Free energy of the spin-½ anisotropic XY antiferromagnet in a field on the square-centred square–octagon lattice at T = 6

The infinite square-centred square–octagon lattice has sites A to E in each cell (x,y). The bonds are A–B, A–C, A–D, A–E(0,−1), B–C, B–D(−1,0), B–E, C–D, C–E, D–E and their translates, where a bare letter means cell 0. Each site has Pauli matrices X, Y, Z, and H is the sum of 2 XᵢXⱼ + YᵢYⱼ over bonds and −2 Zᵢ over sites. Bound f = −T ln tr e^(−H/T) per site.

Bounds are rounded outwards (lower ones down, upper ones up). Gaps and their scale Δ come from the printed numbers, and Δ is rounded up.

Cover the lattice with copies of a tile of N sites. The product of their Gibbs states gives Nf ≤ −T ln tr e^(−H_tile/T) + ⟨cut bonds⟩ (Gibbs–Bogoliubov). For a lower bound, put bonds related by H's symmetries in one class, and divide each coupling in the tile by the share of its class that the tiles keep. H is then the mean of that tiling's symmetric images, and as f is concave in H, Nf is at least the scaled tile's free energy.

The tile 1 = A, 2 = B, 3 = C, 4 = D, 5 = E has these levels.
even number of ↓: −11.798, −4 − 2√10, −9.287, −2√10 (×2), −2.025, −2 (×2), 2 (×2), −4 + 2√10, 2.420, 2√10 (×2), 10.807, 17.883
odd number of ↓: −4 − 6√2, −10.109, −6.484, −2√10 (×2), −6, −2 (×2), 1.852, 2, 3.114, −4 + 6√2, 2√10 (×2), 9.511, 18.115
With them unrounded, the trace is e^(2.08) + e^(1.97) + e^(1.72) + e^(1.68) + e^(1.55) + … ≈ 62.13, and the cut bonds average zero, so f ≤ −4.9550. It lacks a class of bond, and so gives no lower bound.

These are the bounds from the most compact tiles found, with times that leave out that search.
N | bonds kept | f ≥ | f ≤ | time
5 | 8 of 10 | – | −4.9550 | 0.01 s
10 | 17 of 20 | −5.4475 | −4.9907 | 0.4 s

Now order the sites by y, then x, then letter. Give each a shield, a few earlier sites, and let h be its bonds to earlier sites plus its field. By strong subadditivity, f is at least the mean over sites of ⟨h⟩ − T[S(site and shield) − S(shield)]. Each term alone is at least −T ln λmax(R), where R is e^(−h/T) traced over the site.
A has the earlier neighbour E(0,−1), and R has eigenvalues 2.244, 2.269. Its shield then grows by D(−1,0), E(1,−1), E(−1,0).
B has the earlier neighbours A, D(−1,0), and R has eigenvalues 2.112, 2.229, 2.588, 2.705. Its shield then grows by E(1,−1), E(−1,0).
C has the earlier neighbours B, A, and R has eigenvalues 2.112, 2.229, 2.588, 2.705. Its shield then grows by E(1,−1), E(−1,0).
D has the earlier neighbours C, A, and R has eigenvalues 2.112, 2.229, 2.588, 2.705. Its shield then grows by B, E(1,−1).
E has the earlier neighbours D, C, B, and R has eigenvalues 2.244 (×2), 2.269 (×2), 2.396, 2.457, 3.330, 3.341. Its shield then grows by E(−1,0).
So −(6/5) ln(2.269 × 2.705 × 2.705 × 2.705 × 3.341) gives f ≥ −6.02. The Markov entropy decomposition instead minimizes that mean over density matrices that agree wherever their images under H's symmetries overlap, with shields grown to k sites. Its gap to the best tiling's f ≤ −4.9907 is given relative to Δ = 0.951, the most that the best lower bound lets f lie below −T ln 2.
k | unknown averages | f ≥ | gap/Δ | time
1 | 54 | −5.2261 | 25% | 0.2 s
2 | 64 | −5.1826 | 20% | 0.2 s
3 | 191 | −5.1268 | 14% | 0.3 s
4 | 988 | −5.1089 | 12% | 2 s

These are some uncertified averages in the density matrices that attain those bounds.
average | k = 1 | k = 2 | k = 4
⟨XX⟩ on A, B | −0.375 | −0.343 | −0.266
⟨YY⟩ on A, B | −0.118 | −0.119 | −0.123
⟨XX⟩ on A, C | −0.137 | −0.146 | −0.157
⟨YY⟩ on A, C | −0.096 | −0.098 | −0.098
⟨XX⟩ on A, E(0,−1) | −0.376 | −0.362 | −0.301
⟨YY⟩ on A, E(0,−1) | −0.129 | −0.115 | −0.144
⟨Z⟩ on A | 0.255 | 0.258 | 0.266
⟨Z⟩ on C | 0.284 | 0.282 | 0.279
⟨XX⟩ on A, D(−1,0) | 0.823 | 0.332 | 0.089

With translations as the only lattice symmetry, k = 3 gives −5.1300. For comparison, the high-temperature series −T ln 2 − 7T⁻¹ + (36/5)T⁻² + (83/6)T⁻³ is no bound. It is set beside the bounds on f here.
T | k = 3 ≥ | tiles ≤ | series
24 | −16.916 | −16.882 | −16.914
12 | −8.853 | −8.785 | −8.843
6 | −5.127 | −4.990 | −5.062
3 | −3.659 | −3.394 | −3.100
3/2 | −3.262 | −2.829 | 1.592